Choosing operators to bound an ionization energy: 6 electrons in 5 orbitals of the molecule NC(N)C=CO

The molecule C₃H₈N₂O (SMILES NC(N)C=CO, with its heavy atoms numbered from the left). Bond lengths in Å: C2–N3 1.46; N3–H11 1.01. We keep 6 electrons in 5 delocalized RHF/6-31G orbitals, named by their main parts, and freeze the other 42. Filled in the mean field: 1 = σ(C2–N3) + σ(N3–H11), 2 = σ(C2–N3) − σ(N3–H11), 3 = sp(N3). Empty: 4 = σ*(N3–H11) − σ*(C2–N3), 5 = σ*(N3–H11) + σ*(C2–N3).

Let a_p and b_p remove an up and a down electron from orbital p, and E_pq = a_p†a_q + b_p†b_q. Then H = Σ h_pq E_pq + ½ Σ (pq|rs) (E_pq E_rs − δ_qr E_ps) is defined by these rounded integrals, with h_pq = h_qp and (pq|rs) = (qp|rs) = (rs|pq). Any others are set to zero. That can drop small repulsion integrals, apart from their mean field, which we add to h. With that and the rounding, this H is only a model of the active space. Energies are in millihartree.
h11 = −3750, h22 = −3271, h33 = −3140, h44 = −2376, h55 = −2423, h12 = 17, h13 = −34, h14 = −526, h15 = 54, h23 = 3, h24 = 57, h25 = 483, h34 = 88, h35 = 13, h45 = −40
(11|11) = 678, (11|22) = 584, (11|33) = 558, (11|44) = 583, (11|55) = 563, (22|22) = 578, (22|33) = 518, (22|44) = 527, (22|55) = 559, (33|33) = 658, (33|44) = 475, (33|55) = 522, (44|44) = 553, (44|55) = 523, (55|55) = 575
(12|12) = 138, (13|13) = 76, (14|14) = 120, (15|15) = 52, (23|23) = 28, (24|24) = 71, (25|25) = 134, (34|34) = 29, (35|35) = 33, (45|45) = 115
(11|13) = −13, (11|14) = 130, (11|15) = −12, (11|24) = −14, (11|25) = −73, (11|34) = −13, (11|35) = −4, (22|12) = −12, (22|13) = −8, (22|14) = 65, (22|15) = −8, (22|24) = −5, (22|25) = −72, (22|34) = −8, (22|45) = 13, (33|12) = −4, (33|13) = 58, (33|14) = 118, (33|15) = −13, (33|23) = −3, (33|24) = −14, (33|25) = −136, (33|34) = −24, (33|35) = −5, (33|45) = 8, (44|12) = −17, (44|13) = −30, (44|14) = 80, (44|15) = −10, (44|23) = 3, (44|25) = −27, (44|34) = −9, (44|35) = 3, (44|45) = 14, (55|12) = 11, (55|14) = 63, (55|15) = −5, (55|24) = −17, (55|25) = −79, (55|34) = −8, (55|35) = −7, (55|45) = −6
(12|14) = −5, (12|15) = 9, (12|23) = −5, (12|24) = −50, (12|25) = 2, (12|34) = −4, (12|35) = −43, (12|45) = −108, (13|14) = 8, (13|15) = −2, (13|23) = −2, (13|24) = −4, (13|25) = −36, (13|34) = 20, (13|35) = −4, (14|15) = −8, (14|23) = −2, (14|24) = −11, (14|25) = −91, (14|34) = −27, (14|45) = 2, (15|23) = −20, (15|24) = −49, (15|25) = 10, (15|34) = 2, (15|45) = −33, (23|24) = 13, (23|25) = 2, (23|35) = −15, (23|45) = 16, (24|25) = 9, (24|34) = 5, (24|35) = 21, (24|45) = 65, (25|34) = 27, (25|35) = 2, (25|45) = −8, (34|35) = 2, (34|45) = 3, (35|45) = 32

Let E₁ be the lowest energy of this finite-basis H for 6 electrons with total spin 0 (sector 1), and E₂ that for 5 electrons with total spin 1/2 (sector 2), in the same orbitals. To bound E₂ − E₁ we need both energies from both sides. ⟨H⟩ is linear in the moments γ_pq = ⟨E_pq⟩ and Γ(pq|rs) = ⟨E_pq E_rs⟩ − δ_qr γ_ps, the spin-free one- and two-electron reduced density matrices (RDMs). As H is real, we can take the state to be real, with γ_pq = γ_qp and Γ(pq|rs) = Γ(rs|pq) = Γ(qp|sr). Minimizing ⟨H⟩ over all values of the moments that meet a chosen set of necessary conditions is a semidefinite program, and gives a lower bound (the variational 2-RDM method, or bootstrap).

Our operators are the excitations E_pq, the triplet excitations M_pq = √6 b_p†a_q, the singlet pairs S_pq = b_q a_p + b_p a_q, the triplet pairs T_pq = √6 a_q a_p, the hole pairs S† and T†, and c_p = √2 a_p and c†. The square roots only clear fractions. Averaging a state over all directions of its spin leaves γ and Γ unchanged, so we always do so, for trial states too. Then γ and Γ determine the averages of our operators' products. Normal ordering gives
⟨E_pq†E_rs⟩ = δ_pr γ_qs + Γ(qp|rs)
⟨M_pq†M_rs⟩ = 3δ_pr γ_qs − Γ(qp|rs) − 2Γ(qs|rp)
⟨S_pq†S_rs⟩ = Γ(pr|qs) + Γ(ps|qr)
⟨T_pq†T_rs⟩ = Γ(pr|qs) − Γ(ps|qr)

The N-representability conditions that we impose are:
- Sum rules, two for the number of electrons and one for the total spin: in sector 1, Σ γ_pp = 6, Σ_r Γ(pq|rr) = 5γ_pq and Σ_r Γ(pr|rq) = −γ_pq, and in sector 2, Σ γ_pp = 5, Σ_r Γ(pq|rr) = 4γ_pq and Σ Γ(pq|qp) = −4.
- Box bounds: 0 ≤ γ_pp ≤ 2, 0 ≤ Γ(pp|qq) ≤ 4, and any other γ is within ±1 and Γ within ±2.
- ⟨A†A⟩ ≥ 0 for each single operator A above.
- The square O†O has ⟨O†O⟩ ≥ 0 for every real combination O of the operators in a chosen basis, so that their moment matrix ⟨A†B⟩ is positive semidefinite. It has a block for each type of operator, and the constant 1 counts as type E. Complete blocks give the P (S, T), Q (S†, T†) and G (E, M) conditions.

This H is small enough to diagonalize, so we do that first. To make a trial state for each sector, we take the main kets of its exact lowest state, and optimize and round their amplitudes. Each trial state, which we don't normalize, gives an upper bound. In its kets, pq creates the singlet pair a_p†b_q† + a_q†b_p†, pp creates a_p†b_p†, and a lone p creates a_p†.
ψ₁ = 500|11 22 33⟩ − 37|11 33 55⟩ − 25|22 33 44⟩ − 21|11 33 44⟩ − 15|12 33 45⟩ − 10|11 22 55⟩ − 10|22 33 55⟩ − 9|11 22 44⟩ − 9|13 22 44⟩ + 8|11 23 45⟩ + 7|14 25 33⟩ + 4|33 44 55⟩ − 3|11 33 45⟩ − 3|12 33 44⟩ + 2|12 33 55⟩ + 2|22 33 45⟩ + |13 44 55⟩
Its energy is U₁ ≈ −12287.955, and its correlation energy, counted from its first ket, is 36. The orbitals hold 1.99, 1.98, 2.00, 0.02 and 0.02 electrons, each rounded separately.

ψ₂ = 200|11 22 3⟩ − 23|11 25 3⟩ − 12|11 55 3⟩ + 11|14 22 3⟩ − 8|22 44 3⟩ − 7|11 44 3⟩ − 6|11 22 4⟩ − 5|11 35 2⟩ − 5|12 45 3⟩ − 4|13 22 4⟩ − 4|22 55 3⟩ − 3|11 24 3⟩ + 3|11 45 2⟩ + 3|12 33 5⟩ + 3|22 33 1⟩ − 3|22 44 1⟩ + 2|11 33 4⟩ − 2|14 55 3⟩ − 2|15 22 3⟩ − 2|25 33 1⟩ + 2|25 44 3⟩ + |14 25 3⟩
Its energy is U₂ ≈ −11889.053, and its correlation energy, counted from the determinant of its most occupied natural orbitals, is 31. The orbitals hold 1.98, 1.96, 1.00, 0.02 and 0.03 electrons, each rounded separately. We also solve each sector with complete blocks beforehand, and use those bounds and the exact energies to decide when to stop.

Each sector's gap is its U minus its lower bound, a gain is a rise of that bound, and the window on E₂ − E₁ is the sum of the two gaps. We use one basis for both sectors. We start from 25 operators, and add 14 by a quick search in sector 1 that, after each solve, takes the candidate with the highest estimated gain per operator. That gives this basis:
Complete blocks: S†, T†
Block E: E14, E25, E41, E43, E52
Block S: all but S13, S15, S23, S24, S33 and S35
The bounds are then −12302.67 and −12174.3.

At each step we look for single operators or groups of up to three that would rule out either sector's minimizer, and shortlist them by cheap estimates that use the trial states. We try each candidate by solving both sectors again, and keep the one that narrows the window most per operator. Those that we show or work through are picked afterwards: the winner, the best for each sector alone, and a sample that favours the better ones. We give each with the lowest eigenvalue that its block would have at each sector's minimizer. It can gain only where that is negative. Choices are made before rounding, and ties or very near ties are broken arbitrarily. Gains, losses and computed bounds follow from the rounded gaps, so a very small gain or loss shows as zero. Moments, matrix entries, weights and other diagnostics are each rounded from unrounded values, so they can disagree in the last digits, or show as zero when small. Numbers are computed in floating point unless they are called proved. Proved bounds are rounded outwards, and their differences come from the printed numbers. By the minimizer we mean the optimal moments, taken near their analytic centre if they aren't unique.

The dual solution is a certificate: it writes ⟨H⟩ as the bound plus nonnegative terms, such as weighted squares. A term's slack is its value in ψ, so the slacks add up to the gap and show where the bound, or ψ, falls short. In a tight certificate, an operator's square can therefore have a large weight only if the operator nearly annihilates ψ. A certificate's split into squares isn't unique, so squares that we quote in different places can come from different splits.

Step 1. The gaps are 14.71 and 285.2. We try 27 candidates, and show 9.
Sector 2. Terms with most slack, taking at most one from each block: the square of S24† − 0.58 S15† − 0.52 S12† + 0.51 S45† + … with weight 118 has 101; the square of T23† + 0.7 T35† − 0.58 T24† − 0.51 T45† + … with weight 28 has 65; 16(2 + Γ(35|54)) has 32.
Sector 2. The off-diagonal moments that lower the minimizer's energy most, relative to ψ₂, are γ14 = 0.24 (0.11 in ψ₂; coefficient −1052 in ⟨H⟩, counting every term with this moment), Γ(35|54) = −2 (0.00 in ψ₂; coefficient 64 in ⟨H⟩), γ25 = −0.27 (−0.18 in ψ₂; coefficient 966 in ⟨H⟩) and Γ(24|45) = −0.64 (0.00 in ψ₂; coefficient 130 in ⟨H⟩).
The minimizer in sector 2 has Γ(35|54) = −2 (0.00 in ψ₂; coefficient 64 in ⟨H⟩), Γ(33|55) = 0.03, Γ(34|55) = 0.34, Γ(35|53) = −0.03, Γ(44|55) = 0.07 and Γ(45|54) = −0.05. For O = S35 + S45,
⟨O†O⟩ = [Γ(33|55) + Γ(35|53)] + [Γ(44|55) + Γ(45|54)] + 2[Γ(34|55) + Γ(35|54)] = 0.00 + 0.02 − 3.32 = −3.30, against 0.03 in ψ₂.
add | eigenvalue in sector 1 | in sector 2 | gain in sector 1 | in sector 2
1 | −0.00010 | −0.15 | 0.01 | 24.5
E22 | −0.00025 | −0.19 | 0.03 | 23.0
E24, E42 | −0.011 | −0.071 | 0.83 | 0.4
M25, M52, M54 | −0.086 | −0.041 | 0.16 | 0.7
S15 | −0.028 | −0.32 | 0.80 | 5.3
S24 | −0.077 | −0.78 | 2.13 | 48.1
S33 | −0.016 | −0.79 | 1.05 | 33.2
S35 | −0.035 | −1.7 | 0.33 | 71.1
T35, T45 | 0.031 | −2.2 | 0.00 | 79.9
We keep S35. Since S35 takes an electron from the nearly empty orbital 5, it nearly annihilates ψ₂, and its square averages to only 0.011 there. The new certificate in sector 2 has S35 in the square of S35 + 0.17 S45 + 0.08 S14 − 0.07 S12 + …, with weight 140, and its cross terms with S35 supply 48 of the coefficient 64 of Γ(35|54) in ⟨H⟩.

Step 2. The gaps are 14.38 and 214.1. We try 29 candidates, and show 7.
Sector 1. Slack in each block or other part of the certificate, leaving out any that rounds to zero: single operators 1.0, E 0.9, S 2.9, S† 8.0, T† 1.6.
Sector 1. Terms with most slack: the square of S24† − 0.34 S33† − 0.31 S12† − 0.3 S11† + … with weight 113 has 2.8; the square of S25 − 0.53 S55 + 0.44 S14 + 0.41 S44 + … with weight 89 has 1.7; the square of T14† + 0.23 T25† − 0.09 T13† + 0.05 T34† + … with weight 71 has 1.0.
The minimizer in sector 2 has Γ(24|45) = −0.93 (0.00 in ψ₂; coefficient 130 in ⟨H⟩), Γ(22|44) = 0, Γ(24|42) = 0, Γ(25|44) = 0.04, Γ(44|55) = 0.08 and Γ(45|54) = −0.05. For O = S24 + S45,
⟨O†O⟩ = [Γ(22|44) + Γ(24|42)] + [Γ(44|55) + Γ(45|54)] + 2[Γ(24|45) + Γ(25|44)] = 0.00 + 0.03 − 1.78 = −1.75, against 0.04 in ψ₂.
add | eigenvalue 1 | eigenvalue 2 | gain 1 | gain 2
1 | −0.000063 | −0.18 | 0.01 | 25.7
E13 | −0.00084 | −0.092 | 0.02 | 8.6
E24 | −0.0049 | −0.018 | 0.15 | 0.3
E42 | −0.00038 | −0.00017 | 0.09 | 0.0
E54 | −0.033 | −0.11 | 0.28 | 1.8
S24 | −0.082 | −1.0 | 1.96 | 79.1
S33 | −0.016 | −0.75 | 1.01 | 23.0
We keep S24. Since S24 takes an electron from the nearly empty orbital 4, it nearly annihilates ψ₂, and its square averages to only 0.015 there. The new certificate in sector 2 has S24 in the square of S24 + 0.41 S45 − 0.17 S12 + 0.15 S35 + …, with weight 133, and its cross terms with S24 supply 109 of the coefficient 130 of Γ(24|45) in ⟨H⟩.

Step 3. The gaps are 12.42 and 135.0. We try 27 candidates, and show 6.
Sector 1. Off the diagonal, the energy is lowered most by Γ(25|33) = 0.028 (0.000 in ψ₁; coefficient −272 in ⟨H⟩), Γ(14|33) = −0.031 (0.000 in ψ₁; coefficient 236 in ⟨H⟩), Γ(14|22) = −0.04 (0.00 in ψ₁; coefficient 130 in ⟨H⟩) and Γ(11|25) = 0.035 (0.000 in ψ₁; coefficient −146 in ⟨H⟩).
The minimizer in sector 1 has Γ(44|44) = 0.024 (0.011 in ψ₁), Γ(55|55) = 0.024 (0.013 in ψ₁), Γ(44|55) = 0.024 (0.007 in ψ₁), γ44 = 0.025, γ55 = 0.024 and Γ(45|54) = −0.001. For O = M44 + M55,
⟨O†O⟩ = [3γ44 − 3Γ(44|44)] + [3γ55 − 3Γ(55|55)] − 2[Γ(44|55) + 2Γ(45|54)] = 0.003 + 0.000 − 0.044 = −0.041, against 0.0046 in ψ₁.
add | eigenvalue 1 | eigenvalue 2 | gain 1 | gain 2
E34, E55 | −0.0076 | −1.0 | 0.12 | 47.6
M14, M41, M45 | −0.064 | −0.048 | 0.07 | 0.1
M22, M44, M55 | −0.029 | 0.018 | 2.68 | 0.0
M44, M55 | −0.021 | 0.070 | 2.35 | 0.0
S15 | −0.049 | −0.54 | 0.47 | 31.4
S33 | −0.014 | −1.4 | 0.70 | 35.6
We keep S33, which takes a singlet pair from sp(N3). The new certificate in sector 2 has S33 in the square of S34 − 0.56 S14 + 0.31 S55 + 0.24 S33 + …, with weight 74, and its cross terms with S33 supply 23 of the coefficient 33 of Γ(35|35) in ⟨H⟩.

Step 4. The gaps are 11.72 and 99.4. We try 26 candidates, and show 8.
The minimizer in sector 2 has Γ(15|54) = 0.43 (−0.01 in ψ₂; coefficient −66 in ⟨H⟩), Γ(11|55) = 0.07, Γ(14|55) = 0.10, Γ(15|51) = −0.03, Γ(44|55) = 0.08 and Γ(45|54) = −0.06. For O = S15 − S45,
⟨O†O⟩ = [Γ(11|55) + Γ(15|51)] + [Γ(44|55) + Γ(45|54)] − 2[Γ(14|55) + Γ(15|54)] = 0.04 + 0.02 − 1.06 = −1.00, against 0.06 in ψ₂.
add | eigenvalue 1 | eigenvalue 2 | gain 1 | gain 2
E11 | −0.00071 | −0.18 | 0.10 | 18.3
E42 | −0.00046 | −0.0015 | 0.13 | 0.1
E44 | −0.0058 | −0.085 | 0.10 | 1.5
E51 | −0.00052 | −0.00068 | 0.13 | 0.1
E54 | −0.00047 | −0.053 | 0.05 | 0.3
M14, M41, M45 | −0.064 | −0.065 | 0.06 | 0.1
M44, M55 | −0.020 | 0.083 | 2.35 | 0.0
S15 | −0.051 | −0.59 | 0.37 | 39.8
We keep S15. The new certificate in sector 2 has S15 in the square of S24 + 0.8 S45 − 0.79 S15 + 0.33 S14 + …, with weight 71, and its cross terms with S15 supply −112 of the coefficient −216 of Γ(12|54) in ⟨H⟩.

Step 5. The gaps are 11.35 and 59.6. We try 25 candidates, and show 7.
Sector 2. Terms with most slack: the square of E14 − 0.48 E25 − 0.21 E52 + 0.14 E41 + … with weight 121 has 14; the square of T23† − 0.81 T12† − 0.65 T24† + 0.5 T15† + … with weight 29 has 10.
The minimizer in sector 1 has Γ(55|55) = 0.023 (0.013 in ψ₁) and Γ(44|55) = 0.023 (0.007 in ψ₁). For A = M55, B = M44 and C = M11,
⟨A†A⟩ = 3γ55 − 3Γ(55|55) = 0
⟨A†B⟩ = −Γ(44|55) − 2Γ(45|54) = −0.021, ⟨B†B⟩ = 3γ44 − 3Γ(44|44) = 0.002
⟨A†C⟩ = −Γ(11|55) − 2Γ(15|51) = 0.017, ⟨B†C⟩ = −Γ(11|44) − 2Γ(14|41) = −0.002, ⟨C†C⟩ = 3γ11 − 3Γ(11|11) = 0.01
So O = A + 0.8B − 0.4C has ⟨O†O⟩ = −0.043, against 0.0084 in ψ₁.
add | eigenvalue 1 | eigenvalue 2 | gain 1 | gain 2
1 | −0.00055 | −0.11 | 0.08 | 13.7
E22 | −0.00091 | −0.12 | 0.13 | 12.7
E22, E34, E44 | −0.0062 | −0.38 | 0.18 | 26.6
E31 | −0.0030 | −0.031 | 0.05 | 1.4
E53 | −0.0012 | −0.010 | 0.09 | 0.1
M11, M44, M55 | −0.024 | 0.014 | 2.82 | 0.0
M44, M55 | −0.020 | 0.057 | 2.70 | 0.0
We keep the constant.

Step 6. The gaps are 11.27 and 45.9. We try 25 candidates, and show 7.
The minimizer in sector 1 has Γ(55|55) = 0.023 (0.013 in ψ₁) and Γ(44|55) = 0.023 (0.007 in ψ₁). For A = M55, B = M44 and C = M11,
⟨A†A⟩ = 3γ55 − 3Γ(55|55) = 0
⟨A†B⟩ = −Γ(44|55) − 2Γ(45|54) = −0.021, ⟨B†B⟩ = 3γ44 − 3Γ(44|44) = 0.002
⟨A†C⟩ = −Γ(11|55) − 2Γ(15|51) = 0.017, ⟨B†C⟩ = −Γ(11|44) − 2Γ(14|41) = −0.002, ⟨C†C⟩ = 3γ11 − 3Γ(11|11) = 0.01
So O = A + 0.8B − 0.4C has ⟨O†O⟩ = −0.043, against 0.0084 in ψ₁.
add | eigenvalue 1 | eigenvalue 2 | gain 1 | gain 2
E13 | −0.0019 | −0.062 | 0.04 | 4.5
E15 | −0.0075 | −0.022 | 0.39 | 0.4
E35 | −0.0028 | −0.056 | 0.04 | 0.1
E44 | −0.0058 | −0.23 | 0.07 | 7.7
M11, M44, M55 | −0.024 | 0.011 | 2.85 | 0.0
M44, M55 | −0.020 | 0.046 | 2.71 | 0.0
T24, T35, T45 | 0.0024 | −0.68 | 0.00 | 8.7
We keep E44. The new certificate in sector 2 has E44 in the square of E25 − 0.23 E14 + 0.15 E44 + 0.25 + …, with weight 169.

Step 7. The gaps are 11.20 and 38.2. We try 25 candidates, and show 9.
The minimizer in sector 2 has Γ(24|35) = −0.28 (−0.01 in ψ₂; coefficient 42 in ⟨H⟩), Γ(22|33) = 1.96, Γ(23|32) = −0.95, Γ(25|34) = 0.01, Γ(44|55) = 0.053 and Γ(45|54) = −0.033. For O = S45 + 0.3 S23,
⟨O†O⟩ = [Γ(44|55) + Γ(45|54)] + 0.09[Γ(22|33) + Γ(23|32)] + 0.6[Γ(24|35) + Γ(25|34)] = 0.020 + 0.091 − 0.162 = −0.051, against 0.078 in ψ₂.
add | eigenvalue 1 | eigenvalue 2 | gain 1 | gain 2
E35 | −0.0030 | −0.063 | 0.04 | 0.0
E42 | −0.00049 | −0.00082 | 0.13 | 0.1
E51 | −0.00048 | −0.00061 | 0.12 | 0.1
E53 | −0.0014 | −0.043 | 0.09 | 0.5
E55 | −0.000044 | −0.019 | 0.00 | 1.6
M11, M22 | −0.014 | 0.065 | 1.55 | 0.0
M11, M44, M55 | −0.024 | 0.022 | 2.78 | 0.0
M44, M55 | −0.020 | 0.041 | 2.64 | 0.0
S23 | −0.0056 | −0.085 | 0.49 | 7.1
We keep S23. The new certificate in sector 2 has S23 in the square of S45 + 0.91 S24 − 0.37 S15 + 0.13 S23 + …, with weight 131, and its cross terms with S23 supply 33 of the coefficient 42 of Γ(24|35) in ⟨H⟩.

Step 8. The gaps are 10.71 and 31.1. We try 25 candidates, and show 9.
The minimizer in sector 2 has Γ(24|53) = −0.25 (0.00 in ψ₂; coefficient 42 in ⟨H⟩), γ44 = 0.03, γ55 = 0.04, Γ(24|42) = 0.00 and Γ(35|53) = −0.04. For O = E24 + E35,
⟨O†O⟩ = [γ44 + Γ(24|42)] + [γ55 + Γ(35|53)] + 2Γ(24|53) = 0.03 + 0.00 − 0.50 = −0.47, against 0.017 in ψ₂.
add | eigenvalue 1 | eigenvalue 2 | gain 1 | gain 2
E22 | −0.000076 | −0.015 | 0.00 | 2.2
E23, E45, E54 | −0.000063 | −0.32 | 0.01 | 4.7
E24 | −0.0045 | −0.0044 | 0.19 | 0.1
E24, E35 | −0.0058 | −0.27 | 0.29 | 2.6
E34 | −0.0023 | −0.26 | 0.06 | 4.8
E42 | −0.00045 | −0.00080 | 0.13 | 0.2
M44, M55 | −0.019 | 0.034 | 2.69 | 0.0
M45, M54 | −0.030 | −0.010 | 1.07 | 0.0
T25, T34 | 0.0024 | −0.48 | 0.00 | 2.1
We keep E34.

Step 9. The gaps are 10.65 and 26.34. We try 23 candidates, and show 9.
The minimizer in sector 2 has Γ(13|25) = 0.228 (0.03 in ψ₂; coefficient −72 in ⟨H⟩), γ11 = 1.97, γ13 = −0.02, γ25 = −0.176, γ55 = 0.041, Γ(13|31) = −0.99 and Γ(25|52) = 0.020. For O = E25 − 0.2 E31 + 0.2,
⟨O†O⟩ = [γ55 + Γ(25|52)] + 0.04[γ11 + Γ(13|31)] + 0.04 − 0.4Γ(13|25) + 0.4γ25 − 0.08γ13 = 0.0610 + 0.0392 + 0.0400 − 0.0912 − 0.0704 + 0.0016 = −0.0198, against 0.046 in ψ₂.
add | eigenvalue 1 | eigenvalue 2 | gain 1 | gain 2
E13 | −0.00028 | −0.042 | 0.01 | 1.29
E23, E45 | −0.000044 | −0.18 | 0.01 | 1.41
E24 | −0.0045 | −0.042 | 0.19 | 0.29
E31 | −0.00034 | −0.046 | 0.01 | 4.18
E35 | −0.0035 | −0.063 | 0.05 | 0.39
M11, M22 | −0.014 | 0.052 | 1.86 | 0.00
M44, M55 | −0.019 | 0.030 | 2.95 | 0.00
M45, M54 | −0.030 | −0.0091 | 1.11 | 0.05
S13 | −0.0041 | −0.025 | 0.20 | 1.13
We keep E31. The new certificate in sector 2 has E31 in the square of E25 − 0.23 E14 − 0.05 E31 + 0.24 + …, with weight 294, and its cross terms with E31 supply −29 of the coefficient −72 of Γ(13|25) in ⟨H⟩.

Step 10. The gaps are 10.64 and 22.16. We try 24 candidates, and show 9.
The minimizer in sector 2 has Γ(14|45) = −0.053 (0.00 in ψ₂; coefficient 4 in ⟨H⟩), Γ(45|54) = −0.022 (0.003 in ψ₂; coefficient 115 in ⟨H⟩), γ44 = 0.028 and Γ(14|41) = 0.01. For O = E54 + 0.8 E14,
⟨O†O⟩ = [γ44 + Γ(45|54)] + 0.64[γ44 + Γ(14|41)] + 1.6Γ(14|45) = 0.006 + 0.024 − 0.085 = −0.055, against 0.036 in ψ₂.
add | eigenvalue 1 | eigenvalue 2 | gain 1 | gain 2
E15 | −0.0080 | −0.072 | 0.42 | 0.93
E22 | −0.000039 | −0.011 | 0.00 | 1.50
E35 | −0.0037 | −0.10 | 0.06 | 0.54
E42 | −0.00048 | −0.00095 | 0.14 | 0.22
E45 | −0.000030 | −0.16 | 0.00 | 1.08
E53 | −0.0017 | −0.052 | 0.13 | 0.41
E54 | −0.000020 | −0.070 | 0.00 | 0.84
M44, M55 | −0.019 | 0.027 | 2.94 | 0.00
T25, T34, T45 | 0.0028 | −0.37 | 0.00 | 1.76
We keep E22. The new certificate in sector 2 has E22 in the square of E25 + 0.23 E22 − 0.05 E31 − 0.25 + …, with weight 295, and its cross terms with E22 supply −6.7 of the coefficient −16 of Γ(13|22) in ⟨H⟩.

Step 11. The gaps are 10.64 and 20.66. We try 23 candidates, and show 7.
The minimizer in sector 2 has Γ(15|34) = −0.29 (0.00 in ψ₂; coefficient 4 in ⟨H⟩), γ33 = 1.01, γ55 = 0.04, Γ(15|51) = −0.03 and Γ(34|43) = −0.01. For O = E15 + 0.3 E43,
⟨O†O⟩ = [γ55 + Γ(15|51)] + 0.09[γ33 + Γ(34|43)] + 0.6Γ(15|34) = 0.010 + 0.090 − 0.174 = −0.074, against 0.091 in ψ₂.
add | eigenvalue 1 | eigenvalue 2 | gain 1 | gain 2
E15 | −0.0080 | −0.085 | 0.42 | 1.10
E42 | −0.00048 | −0.00067 | 0.14 | 0.14
E45 | −0.000028 | −0.12 | 0.01 | 0.83
E51 | −0.0018 | −0.035 | 0.19 | 0.51
E55 | −0.00088 | −0.019 | 0.08 | 0.56
M44, M55 | −0.019 | 0.026 | 2.94 | 0.00
S13 | −0.0041 | −0.022 | 0.20 | 1.25
We keep E15.

Step 12. The gaps are 10.22 and 19.56. We try 23 candidates, and show 8.
Sector 1. Slack by part: E 0.7, S 1.9, S† 5.1, T† 2.5.
Sector 1. Terms with most slack: the square of T14† + 0.43 T25† − 0.14 T34† − 0.06 T24† + … with weight 100 has 2.2; the square of S25† + 0.83 S22† + 0.61 S11† + 0.54 S24† + … with weight 78 has 1.5.
The minimizer in sector 2 has Γ(44|55) = 0.039 (0.004 in ψ₂) and Γ(34|55) = 0.019 (0.002 in ψ₂; coefficient −16 in ⟨H⟩). For A = E34, B = E55 and C = E44,
⟨A†A⟩ = γ44 + Γ(34|43) = 0.0106
⟨A†B⟩ = Γ(34|55) = 0.0187, ⟨B†B⟩ = γ55 + Γ(55|55) = 0.0540
⟨A†C⟩ = Γ(34|44) = 0.0015, ⟨B†C⟩ = Γ(44|55) = 0.0387, ⟨C†C⟩ = γ44 + Γ(44|44) = 0.046
So O = A − 0.7B + 0.5C has ⟨O†O⟩ = −0.0032, against 0.030 in ψ₂.
add | eigenvalue 1 | eigenvalue 2 | gain 1 | gain 2
E24, E42, E51 | −0.015 | −0.045 | 3.75 | 0.86
E45 | −0.000055 | −0.14 | 0.01 | 1.15
E55 | −0.00059 | −0.017 | 0.05 | 0.41
M22, M44, M55 | −0.027 | 0.010 | 2.94 | 0.00
M44, M55 | −0.020 | 0.025 | 2.87 | 0.00
M45, M54 | −0.029 | −0.0090 | 1.37 | 0.05
S13 | −0.0039 | −0.023 | 0.15 | 1.25
T25, T45 | 0.0008 | −0.26 | 0.00 | 1.09
We keep E24, E42 and E51. To see why E15 and E51 go together, note that E15|22 33 55⟩ = E51|11 22 33⟩. These kets have amplitudes −10 and 500 in ψ₁, so they cancel in E15 + 0.02 E51. Its square averages to 0.00067 in ψ₁, against 0.0015 for E15 alone. The new certificate in sector 1 has E51 in the square of E15 − 0.78 E24 − 0.28 E14 + 0.04 E51 + …, with weight 232, and its cross terms with E51 supply 18 of the coefficient 52 of Γ(15|15) in ⟨H⟩.

Step 13. The gaps are 6.47 and 18.70. We try 21 candidates, and show 8.
Sector 1. Terms with most slack: the square of S25 + 0.35 S44 + 0.32 S14 − 0.29 S55 + … with weight 70 has 1.2; the square of S35† − 0.86 S15† − 0.48 S24† − 0.42 S14† + … with weight 41 has 1.0.
Sector 1. Off the diagonal, the energy is lowered most by Γ(25|25) = −0.19 (−0.15 in ψ₁; coefficient 134 in ⟨H⟩), Γ(14|14) = −0.14 (−0.10 in ψ₁; coefficient 120 in ⟨H⟩), Γ(25|33) = 0.013 (0.000 in ψ₁; coefficient −272 in ⟨H⟩) and Γ(24|35) = −0.12 (−0.03 in ψ₁; coefficient 42 in ⟨H⟩).
The minimizer in sector 2 has Γ(24|53) = −0.14 (0.00 in ψ₂; coefficient 42 in ⟨H⟩), γ44 = 0.03, γ55 = 0.04, Γ(24|42) = −0.01 and Γ(35|53) = −0.02. For O = E24 + E35,
⟨O†O⟩ = [γ44 + Γ(24|42)] + [γ55 + Γ(35|53)] + 2Γ(24|53) = 0.02 + 0.02 − 0.28 = −0.24, against 0.017 in ψ₂.
add | eigenvalue 1 | eigenvalue 2 | gain 1 | gain 2
E32 | −0.000070 | −0.019 | 0.00 | 0.37
E33, E35, E55 | −0.0058 | −0.25 | 0.45 | 3.30
E35 | −0.0058 | −0.15 | 0.39 | 1.26
E53 | −0.0052 | −0.0083 | 0.81 | 0.22
E54 | −0.00014 | −0.036 | 0.02 | 1.31
E55 | −0.00056 | −0.14 | 0.03 | 1.40
M12, M45, M54 | −0.016 | −0.032 | 0.50 | 0.64
T25, T45 | 0.0018 | −0.25 | 0.00 | 0.96
We keep E35.

Step 14. The gaps are 6.08 and 17.44. We try 20 candidates, and show 5.
The minimizer in sector 2 has Γ(25|54) = 0.16 (0.00 in ψ₂; coefficient −16 in ⟨H⟩) and Γ(45|54) = −0.027 (0.003 in ψ₂; coefficient 115 in ⟨H⟩). For A = E54, B = E34 and C = E52,
⟨A†A⟩ = γ44 + Γ(45|54) = 0
⟨A†B⟩ = Γ(34|45) = −0.015, ⟨B†B⟩ = γ44 + Γ(34|43) = 0.017
⟨A†C⟩ = γ24 + Γ(25|54) = 0.117, ⟨B†C⟩ = Γ(25|34) = 0.01, ⟨C†C⟩ = γ22 + Γ(25|52) = 1.98
So O = A + 0.5B − 0.1C has ⟨O†O⟩ = −0.015, against 0.052 in ψ₂.
add | eigenvalue 1 | eigenvalue 2 | gain 1 | gain 2
E12 | −0.00049 | −0.0015 | 0.03 | 0.09
E21 | −0.000026 | −0.015 | 0.01 | 0.39
E33 | −0.00020 | −0.15 | 0.01 | 1.42
E53 | −0.0055 | −0.0065 | 0.82 | 0.34
E54 | −0.00056 | −0.031 | 0.06 | 1.88
We keep E54. The new certificate in sector 2 has E54 in the square of E25 + 0.84 E24 − 0.79 E54 + 0.09 E52 + …, with weight 79, and its cross terms with E54 supply −11 of the coefficient −16 of Γ(25|54) in ⟨H⟩.

Step 15. The gaps are 6.02 and 15.56. We try 19 candidates, and show 7.
The minimizer in sector 2 has Γ(24|55) = −0.025 (0.000 in ψ₂; coefficient −34 in ⟨H⟩) and Γ(44|55) = 0.033 (0.004 in ψ₂). For A = E24, B = E55 and C = E44,
⟨A†A⟩ = γ44 + Γ(24|42) = 0.014
⟨A†B⟩ = Γ(24|55) = −0.025, ⟨B†B⟩ = γ55 + Γ(55|55) = 0.052
⟨A†C⟩ = Γ(24|44) = 0.004, ⟨B†C⟩ = Γ(44|55) = 0.033, ⟨C†C⟩ = γ44 + Γ(44|44) = 0.040
So O = A + 0.7B − 0.6C has ⟨O†O⟩ = −0.014, against 0.029 in ψ₂.
add | eigenvalue 1 | eigenvalue 2 | gain 1 | gain 2
E12, E21, E45 | −0.0078 | −0.028 | 0.56 | 1.15
E21 | −0.00089 | −0.014 | 0.08 | 0.69
E53 | −0.0054 | −0.0051 | 0.82 | 0.25
E55 | −0.00051 | −0.021 | 0.02 | 0.27
M21, M45, M54 | −0.011 | −0.016 | 0.21 | 0.37
S13 | −0.0045 | −0.017 | 0.28 | 0.91
T14, T25 | 0.0033 | −0.010 | 0.00 | 0.41
We keep S13.

Step 16. The gaps are 5.74 and 14.65. We try 18 candidates, and show 9.
The minimizer in sector 1 has Γ(24|35) = −0.09 (−0.03 in ψ₁; coefficient 42 in ⟨H⟩) and Γ(35|35) = −0.067 (−0.039 in ψ₁; coefficient 33 in ⟨H⟩). For A = E35, B = E42 and C = E53,
⟨A†A⟩ = γ55 + Γ(35|53) = 0.0049
⟨A†B⟩ = Γ(24|35) = −0.086, ⟨B†B⟩ = γ22 + Γ(24|42) = 1.97
⟨A†C⟩ = Γ(35|35) = −0.067, ⟨B†C⟩ = Γ(24|53) = 0.00, ⟨C†C⟩ = γ33 + Γ(35|53) = 1.98
So O = A + 0.04B + 0.03C has ⟨O†O⟩ = −0.0011, against 0.0014 in ψ₁.
add | eigenvalue 1 | eigenvalue 2 | gain 1 | gain 2
E12, E21, E45 | −0.0074 | −0.029 | 0.54 | 1.03
E13 | −0.0011 | −0.013 | 0.06 | 0.34
E21 | −0.00081 | −0.012 | 0.08 | 0.53
E23 | −0.00041 | −0.0058 | 0.04 | 0.19
E33 | −0.00015 | −0.024 | 0.01 | 0.32
E53 | −0.0054 | −0.0041 | 0.77 | 0.17
M12, M45, M54 | −0.012 | −0.018 | 0.28 | 0.35
M23, M32 | −0.0078 | 0.068 | 0.41 | 0.00
T14, T25 | 0.0027 | −0.010 | 0.00 | 0.55
We keep E53. Note that E35|11 22 55⟩ = E53|11 22 33⟩. These kets have amplitudes −10 and 500 in ψ₁, so they cancel in E35 + 0.02 E53. Its square averages to 0.00052 in ψ₁, against 0.0013 for E35 alone.

Step 17. The gaps are 4.97 and 14.48. We try 16 candidates, and show 8.
Sector 1. Slack by part: single operators 0.3, E 0.7, S 0.9, S† 1.8, T† 1.3.
The minimizer in sector 2 has Γ(12|35) = 0.015 (0.001 in ψ₂; coefficient −86 in ⟨H⟩) and Γ(45|54) = −0.010 (0.003 in ψ₂; coefficient 115 in ⟨H⟩). For A = E54, B = E21 and C = E35,
⟨A†A⟩ = γ44 + Γ(45|54) = 0.014
⟨A†B⟩ = Γ(12|54) = 0.028, ⟨B†B⟩ = γ11 + Γ(12|21) = 0.042
⟨A†C⟩ = Γ(35|45) = 0.001, ⟨B†C⟩ = Γ(12|35) = 0.015, ⟨C†C⟩ = γ55 + Γ(35|53) = 0.006
So O = A − 0.8B + 0.8C has ⟨O†O⟩ = −0.018, against 0.014 in ψ₂.
add | eigenvalue 1 | eigenvalue 2 | gain 1 | gain 2
E11 | −0.00028 | −0.0039 | 0.05 | 0.25
E12, E21, E45 | −0.0067 | −0.024 | 0.51 | 1.02
E13 | −0.0011 | −0.013 | 0.04 | 0.31
E21 | −0.0012 | −0.011 | 0.10 | 0.65
E32 | −0.0010 | −0.0021 | 0.04 | 0.09
E45 | −0.0026 | −0.020 | 0.05 | 0.37
E55 | −0.00059 | −0.019 | 0.05 | 0.28
M44, M55 | −0.0032 | 0.016 | 0.13 | 0.00
We keep E21.

Step 18. The gaps are 4.87 and 13.83. We try 16 candidates, and show 9.
Sector 2. Terms with most slack: the square of E25 − 0.95 E14 − 0.29 E54 + 0.25 E24 + … with weight 193 has 1.4; the square of S23† − 0.4 S15† − 0.38 S12† + 0.14 S11† + … with weight 118 has 1.3; the square of S35 + 0.42 S45 + 0.28 S24 − 0.09 S12 + … with weight 124 has 1.1.
Sector 2. Off the diagonal, the energy is lowered most by Γ(14|14) = −0.14 (−0.08 in ψ₂; coefficient 120 in ⟨H⟩), Γ(15|24) = 0.09 (0.04 in ψ₂; coefficient −98 in ⟨H⟩) and Γ(25|25) = −0.151 (−0.117 in ψ₂; coefficient 134 in ⟨H⟩).
The minimizer in sector 2 has Γ(22|44) = 0.020 (0.030 in ψ₂), Γ(14|52) = −0.039 (−0.033 in ψ₂; coefficient −182 in ⟨H⟩), Γ(24|42) = −0.009 (−0.015 in ψ₂; coefficient 71 in ⟨H⟩), Γ(11|55) = 0.050, Γ(12|54) = 0.026 and Γ(15|51) = −0.031. For O = T24 − 0.7 T15,
⟨O†O⟩ = [Γ(22|44) − Γ(24|42)] + 0.49[Γ(11|55) − Γ(15|51)] − 1.4[Γ(12|54) − Γ(14|52)] = 0.029 + 0.040 − 0.091 = −0.022, against 0.010 in ψ₂.
add | eigenvalue 1 | eigenvalue 2 | gain 1 | gain 2
E12 | −0.0010 | −0.0016 | 0.02 | 0.05
E12, E45 | −0.0072 | −0.018 | 0.41 | 0.37
E13 | −0.00011 | −0.0062 | 0.00 | 0.11
E23 | −0.00016 | −0.0014 | 0.00 | 0.04
E32 | −0.00022 | −0.0025 | 0.01 | 0.12
M12, M45, M54 | −0.0082 | −0.018 | 0.13 | 0.41
M44, M55 | −0.0039 | 0.012 | 0.15 | 0.00
T14, T25 | 0.0002 | −0.013 | 0.00 | 0.82
T15, T24 | 0.0054 | −0.015 | 0.00 | 0.89
We keep T15 and T24. The new certificate in sector 2 has T15 in the square of T24 − 0.71 T15, with weight 73, and its cross terms with T15 supply −104 of the coefficient −216 of Γ(12|54) in ⟨H⟩.

With 21 operators added, the gaps are 4.87 and 12.94. We stop here to keep the program small. Complete blocks would leave 1.468 and 6.38. This is what each of the earlier choices is now worth:
operators | loss in sector 1 if removed | in sector 2
S35 | 0.11 | 13.16
S24 | 0.04 | 6.92
S33 | 0.62 | 2.79
S15 | 0.07 | 14.61
1 | 0.02 | 0.31
E44 | 0.02 | 0.12
S23 | 0.42 | 2.22
E34 | 0.68 | 4.10
E31 | 0.00 | 4.73
E22 | 0.01 | 1.19
E15 | 1.89 | 1.73
E24, E42, E51 | 5.11 | 4.23
E35 | 0.48 | 1.80
E54 | 0.13 | 1.32
S13 | 0.22 | 0.58
E53 | 0.79 | 0.47
E21 | 0.10 | 0.50

The sum-of-squares certificate for the conditions that we chose, rounded to rational numbers and verified in exact arithmetic, proves E₁ ≥ −12292.83. These are some of its main squares:
weight | operator | slack
309 | E14 − 0.75 E25 − 0.18 E34 − 0.11 E52 + … | 0.24
160 | T15† − 0.78 T24† + 0.08 T35† + 0.03 T25† + … | 0.43
89 | S11† + 0.39 S22† + 0.34 S14† + 0.17 S33† + … | 0.25
65 | S55 + 0.43 S44 − 0.17 S25 + 0.13 S15 + … | 0.23
Note that E14|12 33 45⟩ = −E52|11 22 33⟩ and E14|14 25 33⟩ = 2 E52|11 22 33⟩. In ψ₁, |12 33 45⟩, |14 25 33⟩ and |11 22 33⟩ have amplitudes −15, 7 and 500, so they cancel in E14 − 0.058 E52. Its square averages to 0.0057 in ψ₁, against 0.012 for E14 alone.

The sum-of-squares certificate for the conditions that we chose, rounded to rational numbers and verified in exact arithmetic, proves E₂ ≥ −11902.00. These are some of its main squares:
weight | operator | slack
323 | E25 − 0.48 E14 + 0.2 E22 − 0.16 E54 + … | 1.0
147 | S45 + 0.59 S24 − 0.25 S15 + 0.2 S35 + … | 0.5
101 | S11† + 0.33 S22† + 0.23 S14† + 0.19 S33† + … | 0.6
82 | S14 − 0.37 S25 − 0.29 S55 − 0.26 S34 + … | 0.4
Note that E25|11 25 3⟩ = E22|11 22 3⟩ and E25|11 35 2⟩ = −0.5 E22|11 22 3⟩. In ψ₂, |11 25 3⟩, |11 35 2⟩ and |11 22 3⟩ have amplitudes −23, −5 and 200, so they cancel in E25 + 0.1 E22. Its square averages to 0.016 in ψ₂, against 0.052 for E25 alone.

With the trial states, we have proved −12292.83 ≤ E₁ ≤ −12287.95 and −11902.00 ≤ E₂ ≤ −11889.05, and so 385.95 ≤ E₂ − E₁ ≤ 403.78. In particular, sector 1 is the lower. This holds for this rounded H, and is not a bound for the real molecule. Our earlier diagonalization gave E₂ − E₁ ≈ 398.22.